Quantum bond vibrations in a C₁₈H₁₂⁻ skeleton with one five-membered ring, two six-membered rings and one eight-membered ring

In a Su–Schrieffer–Heeger model without Coulomb terms, 19 π electrons in all, each of spin ½, move on 18 carbon atoms, bonded along 1–2–3–4–5–6–7–8–9–10–2, 1–12–11–9, 5–10, 7–18–17–16–15–14–13–8. The one-electron matrix h has −t on each of the 21 bonds, and each t is the coordinate of its own untruncated oscillator, with the potential (t − 1)²/κ and the quantum ω. In units of an unstrained bond's hopping, κ = 0.6 and ω = 0.2. Enclose the ground energy E, counted from the free oscillators' zero-point energy.

Bounds are rounded outwards (lower ones down, upper ones up), and both terms of a bond's energy are rounded so as to lower it. The tables' gaps come from the printed numbers.

At t = 1, det(x + h) = x¹⁸ − 21x¹⁶ + 180x¹⁴ − 2x¹³ − 820x¹² + 26x¹¹ + 2158x¹⁰ − 130x⁹ − 3323x⁸ + 314x⁷ + 2869x⁶ − 370x⁵ − 1226x⁴ + 182x³ + 184x² − 20x − 1. The occupied Hückel levels are −2.532, −2.064, −1.733, −1.645, −1.431, −1.082, −0.906, −0.655, −0.146, 0.038, the last singly, which give −24.350. A Lewis structure that doubles 1–12, 2–10, 3–4, 5–6, 7–18, 8–13, 9–11, 14–15, at t = 1.6, gives E ≤ −8·2.6 = −20.8.

At any geometry the electrons' energy is at least −tr|X| + μ, with X = h − μ, and tr|X| ≤ tr(A + XA⁻¹X)/2 for every matrix A > 0. That is quadratic in the t's, so H lies above a set of softened harmonic oscillators. For μ = 0 and a diagonal A, each atom adds −A/2. A bond gains −ct², with c the mean of 1/A on its two atoms, and its ground energy is −c/(1 − κc) + (ω/2)(√(1 − κc) − 1).
A = 2.1, as in McClelland's bound, gives E ≥ −18·1.05 − 21(0.6667 + 0.0155) = −33.2262. Better, take A = 2 on the twelve atoms with two bonds and 2.4 on the six atoms with three bonds:
eight bonds of type 2–2: c = 1/2, 1 − κc = 7/10, energy −0.7143 − 0.0164
eight bonds of type 2–3: c = 11/24, 1 − κc = 29/40, energy −0.6322 − 0.0149
five bonds of type 3–3: c = 5/12, 1 − κc = 3/4, energy −0.5556 − 0.0134
So E ≥ −(12·2 + 6·2.4)/2 − 8·0.7307 − 8·0.6471 − 5·0.569 = −33.0674.

From above, relaxing the bonds to t = 1 + κp, with p the bond order, moves the levels to −3.36, −2.77, −2.36, −2.23, −1.97, −1.44, −1.22, −0.96, −0.31, 0.14, at an elastic cost of 4.397. From the unrounded levels, that determinant gives E ≤ −28.716, and mixing in states with one phonon and one electron–hole pair gives E ≤ −28.842 (40 ms). The tables give upper minus lower bound relative to the upper bound's gain over Hückel, here 4.492. The choice A = |X|, with μ at the Fermi level, makes the inequality exact at one geometry, but here μ lies on the half-filled level, so |X| is singular. The first two rows are worked above, and the last bound is a separate certificate with a full matrix A.
A | E ≥ | gap
a number | −33.2262 | 98%
by number of bonds | −33.0674 | 94%
optimized (20 ms) | −29.477 | 14%

The optimized A leaves frequencies of 0.45 to 0.87 times ω. Against the determinant it loses 0.761, 24% of that in the potential's minimum and 76% in zero-point energy, while the phonon admixture gains 0.126. Uncertified:
bonds | relaxed t | mean t in the lower bound
1–2 | 1.36 | 1.35
1–12 | 1.39 | 1.39
2–3 | 1.28 | 1.28
2–10, 9–10 | 1.31 | 1.31
3–4 | 1.47 | 1.45
4–5 | 1.29 | 1.29
5–6 | 1.34 | 1.34
5–10 | 1.31 | 1.30
6–7 | 1.41 | 1.39
7–8, 8–9 | 1.30 | 1.28
7–18 | 1.23 | 1.25
8–13 | 1.30 | 1.32
9–11 | 1.35 | 1.35
11–12 | 1.40 | 1.39
13–14 | 1.44 | 1.41
14–15 | 1.29 | 1.32
15–16 | 1.46 | 1.42
16–17 | 1.27 | 1.30
17–18 | 1.48 | 1.44

one change | range of relaxed t | E ≥, optimized A | E ≤ | gap
ω = 0.03 | as above | −28.935 | −28.737 | 4.5%
ω = 0.3 | as above | −29.755 | −28.895 | 19%
ω = 0.5 | as above | −30.269 | −28.987 | 28%
ω = 1 | as above | −31.423 | −29.166 | 47%
κ = 0.1 | 1.04 to 1.08 | −25.281 | −25.101 | 24%
κ = 0.2 | 1.08 to 1.15 | −26.142 | −25.851 | 19%
κ = 0.3 | 1.12 to 1.23 | −26.987 | −26.599 | 17%
κ = 1.2 | 1.39 to 2.03 | −34.386 | −33.341 | 12%
κ = 1.5 | 1.45 to 2.33 | −36.839 | −35.604 | 11%